11 to 80 fermions held together by a Yukawa potential

N identical fermions move in the three-dimensional continuum at zero total momentum, with H = Σpᵢ²/2m + Σv(rᵢⱼ) over all pairs and v(r) = −exp(−0.05r)/r. Units are ħ = m = 1. They have four spin states. Bound the bottom E of the spectrum when these hold 3 + 3 + 3 + 2, 4 + 4 + 3 + 3, 7 + 7 + 7 + 6 or 20 + 20 + 20 + 20 particles.

Bounds are rounded outwards (lower ones down, upper ones up), with each boson energy in the summary rounded up. Gaps come from the printed numbers.

Pairs. At zero total momentum H is the sum over pairs of ap² + v with a = 2/N (Hall–Post), so an even pair is above that operator's lowest even level, and an odd pair above its lowest odd one (0 if there is none). Even pairs outnumber odd ones by at most Σ(column − row) over the Young diagram whose columns are the spin populations.
Stars. H is also half the sum, over each choice of a central particle, of the others moving independently around it in ap² + v with a = 1/(N − 1) (Lévy-Leblond). They must fill its levels by Pauli's rule. Let Fₙ be the sum of the lowest n states; labels such as 1p count the levels within a partial wave. A spin state with n particles then contributes [(N − n)Fₙ + nFₙ₋₁]/2.
Upper bounds come from determinants of oscillator orbitals, the lowest being exp(−r²/2s), filled in the order x, y, z, xx, xy, xz, yy, …. With Q quanta, their internal kinetic energy is (Q + (3/2)(N − 1))/2s, and their potential energy is a sum of Talmi integrals Iₖ, the means of v in the densities r²ᵏ exp(−r²/2s). As v is concave in r², any tangent α + λr² lies above it, and that solvable problem bounds E from the same side (envelope theory).

N = 3 + 3 + 3 + 2. At a = 2/11 the even and odd levels are at least −1.326 and −0.296. The diagram gives 5, so at least 25 of the 55 pairs are odd, and E ≥ 30 × (−1.326) + 25 × (−0.296) ≥ −47.18. At a = 1/10 the lowest states are at or above −2.451 (1s) and −0.577 (2s, 1p ×3), so E ≥ 12 F₃ + 9 F₂ + F₁ = 12 × (−3.605) + 9 × (−3.028) + 1 × (−2.451) ≥ −72.97. The determinant has Q = 7 and ⟨H⟩ = 11/s + (51/2)I₀ + (41/2)I₁ + 9I₂. At s = 0.394, I₀, I₁, … ≈ −1.2224, −0.79905, −0.62989, so ⟨H⟩ ≈ 27.92 − 53.22 and E ≤ −25.30. The tangent at r = 1.77 has α ≈ −0.7986 and λ ≈ 0.08983, so E ≤ 55α + 22√(22λ) ≤ −12.99.

N = 4 + 4 + 3 + 3. At a = 1/7 the even and odd levels are at least −1.701 and −0.390. The diagram gives 1, so at least 45 of the 91 pairs are odd, and E ≥ 46 × (−1.701) + 45 × (−0.390) ≥ −95.8. At a = 1/13 the lowest states are at or above −3.201 (1s) and −0.764 (2s, 1p ×3), so E ≥ 10 F₄ + 15 F₃ + 3 F₂ = 10 × (−5.493) + 15 × (−4.729) + 3 × (−3.965) ≥ −137.8. The determinant has Q = 10 and ⟨H⟩ = 14.75/s + (147/4)I₀ + (77/2)I₁ + (63/4)I₂. At s = 0.273, I₀, I₁, … ≈ −1.4781, −0.96941, −0.76607, so ⟨H⟩ ≈ 54.03 − 103.71 and E ≤ −49.6. The tangent at r = 1.47 has α ≈ −0.9713 and λ ≈ 0.1570, so E ≤ 91α + 29.5√(28λ) ≤ −26.5.

N = 7 + 7 + 7 + 6. At a = 2/27 the even and odd levels are at least −3.326 and −0.795. The diagram gives −39, so at least 195 of the 351 pairs are odd, and E ≥ 156 × (−3.326) + 195 × (−0.795) ≥ −674. At a = 1/26 the lowest states are at or above −6.451 (1s), −1.576 (2s, 1p ×3) and −0.674 (3s, 2p ×3), so E ≥ 30 F₇ + 21 F₆ + 3 F₅ = 30 × (−14.103) + 21 × (−13.429) + 3 × (−12.755) ≥ −744. The determinant has Q = 34 and ⟨H⟩ = 36.5/s + (1593/16)I₀ + (1139/8)I₁ + 37I₂ + (365/8)I₃ + (423/16)I₄. At s = 0.139, I₀, I₁, … ≈ −2.091, −1.378, −1.093, −0.9297, −0.8211, so ⟨H⟩ ≈ 263 − 509 and E ≤ −246. The tangent at r = 1.17 has α ≈ −1.233 and λ ≈ 0.3117, so E ≤ 351α + 73√(54λ) ≤ −133.

N = 20 + 20 + 20 + 20. At a = 1/40 the even and odd levels are at least −9.951 and −2.451. The diagram gives −640, so at least 1900 of the 3160 pairs are odd, and E ≥ 1260 × (−9.951) + 1900 × (−2.451) ≥ −17196. At a = 1/79 the lowest states are at or above −19.701 (1s), −4.888 (2s, 1p ×3), −2.145 (3s, 2p ×3, 1d ×5) and −1.186 (4s, 3p ×3, 2d ×5), so E ≥ 120 F₂₀ + 40 F₁₉ = 120 × (−65.674) + 40 × (−64.488) ≥ −10461. The determinant has Q = 180 and ⟨H⟩ = 149.25/s + ⟨V⟩. At s = 0.039, ⟨H⟩ ≈ 3826.9 − 7499.8 and E ≤ −3672. The tangent at r = 0.714 has α ≈ −2.0513 and λ ≈ 1.3728, so E ≤ 3160α + 298.5√(160λ) ≤ −2058.

Summary. The first bound puts every pair in the even level. The gap is between the best lower bound and the upper one, relative to the size of the lower bound.
N | no Pauli rule | parity | stars | upper bound | gap
3 + 3 + 3 + 2 | −72.93 | −47.18 | −72.97 | −25.30 | 46% (parity)
4 + 4 + 3 + 3 | −154.8 | −95.8 | −137.8 | −49.6 | 48% (parity)
7 + 7 + 7 + 6 | −1168 | −674 | −744 | −246 | 64% (parity)
20 + 20 + 20 + 20 | −31446 | −17196 | −10461 | −3672 | 65% (stars)
Subtracting the energy of a Gaussian state of as many bosons proves that antisymmetry costs at least −47.18 + 61.47 = 14.29 for N = 11, −95.8 + 130.6 = 34.8 for N = 14, −674 + 988 = 314 for N = 27 and −10461 + 26665 = 16204 for N = 80.